Order of two Bloch levels at Γ in a tetragonal lattice with space group P4/nmm

A particle in the infinite continuum has H = −∇² + V, with

V = −C₁ − 0.6 C₂
C₁ = cos z
C₂ = sin x sin 2z + sin y sin 2z

The coordinates are the phases bᵢ·r of the cell's reciprocal basis, so ∇² = ∂x² + ∂y² + 0.75∂z², with energies in units of ħ²b₁²/2m. Reciprocal vectors G = (h, j, l) have integer entries, and |G|² = h² + j² + 0.75l².

At Bloch vector k = (0, 0, 0), sector A is even under (x, y, z) → (−x + π, y, z), and odd under (x + π, y + π, −z) and (y, x, z). Sector B is even under (−x + π, y, z), and odd under (x, −y + π, z) and (x + π, y + π, −z). Bound their lowest levels, E_A and E_B, and Δ = E_B − E_A.

Bounds are rounded outwards (lower ones down, upper ones up). Percentages and bounds on Δ come from the printed numbers.

Term by term V ≥ −(1×1 + 0.6×2) = −2.2, and subdividing the cell proves V ≥ v = −1.96.

Sector A has symmetrized waves of kinetic energy 1, 1.75, 4, …, of which six are needed.

function | kinetic energy t | mean square
f₁ = sin x − sin y | 1 | 1
f₂ = sin x cos z − sin y cos z | 1.75 | 1/2
f₃ = sin x cos 2z − sin y cos 2z | 4 | 1/2
f₄ = cos 2x sin z − cos 2y sin z | 4.75 | 1/2
f₅ = cos 2x sin 2z − cos 2y sin 2z | 7 | 1/2
f₆ = cos 2x sin 3z − cos 2y sin 3z | 10.75 | 1/2

C₁f₁ = f₂
C₂f₁ = −(1/2) f₅
Vf₁ = −f₂ + 0.3 f₅
C₁f₂ = (1/2) f₁ + (1/2) f₃
C₂f₂ = −(1/4) f₄ − (1/4) f₆
Vf₂ = −0.5 f₁ − 0.5 f₃ + 0.15 f₄ + 0.15 f₆

So f₁ has energy θ = 1, and squared couplings (after normalization) w₂ = 1²/2 = 0.5 and w₅ = 0.3²/2 = 0.045. Orthogonal to f₁ and f₂, H ≥ t + v ≥ 4 − 1.96 = 2.04. So E = 0.51 is a lower bound if the Schur complement of H − E on f₁ and f₂ is nonnegative. Each other function lowers that by at most the product of its couplings over t + v − E, which leaves [[a, b], [b, c]], with
a = 0.49 − 0.045/4.53 ≥ 0.48
c = 0.62 − 0.125/1.53 − 0.01125/2.28 − 0.01125/8.28 ≥ 0.532
b = −0.5
As a > 0 and ac ≥ b², E_A ≥ 0.51. From above, f₁ + u f₂ has energy (1 − u + 0.875 u²)/(1 + 0.5 u²), and u = 0.85 gives E_A ≤ 0.58.

Sector B starts at t = 1, 1.75, 2.75, …, of which nine are needed.

function | t | mean square
g₁ = cos y | 1 | 1/2
g₂ = cos y cos z | 1.75 | 1/4
g₃ = sin x cos y sin z | 2.75 | 1/8
g₄ = cos y cos 2z | 4 | 1/4
g₅ = sin 2y sin z | 4.75 | 1/4
g₆ = sin x cos y sin 2z | 5 | 1/8
g₇ = sin 2y sin 2z | 7 | 1/4
g₈ = sin x cos y sin 3z | 8.75 | 1/8
g₉ = sin 2y sin 3z | 10.75 | 1/4

C₁g₁ = g₂
C₂g₁ = g₆ + (1/2) g₇
Vg₁ = −g₂ − 0.6 g₆ − 0.3 g₇
C₁g₂ = (1/2) g₁ + (1/2) g₄
C₂g₂ = (1/2) g₃ + (1/4) g₅ + (1/2) g₈ + (1/4) g₉
Vg₂ = −0.5 g₁ − 0.3 g₃ − 0.5 g₄ − 0.15 g₅ − 0.3 g₈ − 0.15 g₉

Here θ = 1, and w₂ = 1²/2 = 0.5, w₆ = 0.6²/4 = 0.09 and w₇ = 0.3²/2 = 0.045. Keeping g₁ and g₂, with E = 0.44 below 2.75 − 1.96:
a = 0.56 − 0.09/2.6 − 0.045/4.6 ≥ 0.515
c = 0.655 − 0.0225/0.35 − 0.125/1.6 − 0.01125/2.35 − 0.0225/6.35 − 0.01125/8.35 ≥ 0.502
b = −0.5
As a > 0 and ac ≥ b², E_B ≥ 0.44. From above, g₁ + u g₂ has energy (1 − u + 0.875 u²)/(1 + 0.5 u²), and u = 0.85 gives E_B ≤ 0.58.

So far −0.14 ≤ Δ ≤ 0.07, which leaves the order open. Now let P project on a sector's n functions of least kinetic energy, listed above or not. Ritz's upper bound ignores the rest. Schur's lower bound keeps the couplings to them, but lowers V to −1.96 among them. Aronszajn's lowers W = V + 1.96 ≥ 0 to WP(PWP)⁻¹PW, and also bounds the second level, which Temple's inequality needs.

sector | n | Ritz (upper) | Schur | Aronszajn | Temple | (upper − best lower)/splitting | time
A | 1 | 1.00 | −0.54 | −0.34 | −0.51 | 5103% | 4 ms
A | 3 | 0.555 | 0.543 | 0.543 | 0.523 | 46% | 4 ms
A | 7 | 0.5476 | 0.5462 | 0.5462 | 0.5406 | 5.3% | 4 ms
A | 18 | 0.546514 | 0.546488 | 0.546488 | 0.546282 | 0.099% | 4 ms
A | 42 | 0.54649151 | 0.54649140 | 0.54649140 | 0.54648984 | 0.00042% | 7 ms
B | 1 | 1.00 | −0.55 | −0.34 | no bound | 5103% | 4 ms
B | 3 | 0.570 | 0.478 | 0.488 | 0.395 | 312% | 4 ms
B | 8 | 0.530 | 0.517 | 0.517 | 0.486 | 50% | 4 ms
B | 18 | 0.5213 | 0.5200 | 0.5200 | 0.5140 | 5.0% | 4 ms
B | 41 | 0.520259 | 0.520226 | 0.520227 | 0.519934 | 0.12% | 7 ms
B | 92 | 0.52023021 | 0.52023016 | 0.52023016 | 0.52022943 | 0.00019% | 18 ms

Hence −0.02626135 ≤ Δ ≤ −0.02626119, and B is lower. Among all the levels at this k (uncertified), E_A is band 5 and E_B is shared by bands 3 and 4.

First-order perturbation theory gives Δ = 0, missing the splitting. Second order gives 1 − 0.5/0.75 − 0.045/6 ≈ 0.3258 for A, which is provably too low, by about 840% of |Δ|. For B it gives 1 − 0.5/0.75 − 0.09/4 − 0.045/6 ≈ 0.3033, which is provably too low, by about 826% of |Δ|.

Against E_B ≈ 0.52023, at n = 8 the Ritz value, 0.52956, is 0.00933 too high and the Schur bound, 0.51710, is 0.00313 too low. The omitted part of the state has mean kinetic energy 7.7 and mean potential −0.3 (uncertified), where the bound assumes −1.96. Giving every omitted function the least of their kinetic energies, 5.75, makes the Schur bound 0.50939, which multiplies its error by 3.5. Using the floor −2.2 instead makes the Schur bound 0.51647, which multiplies its error by 1.2.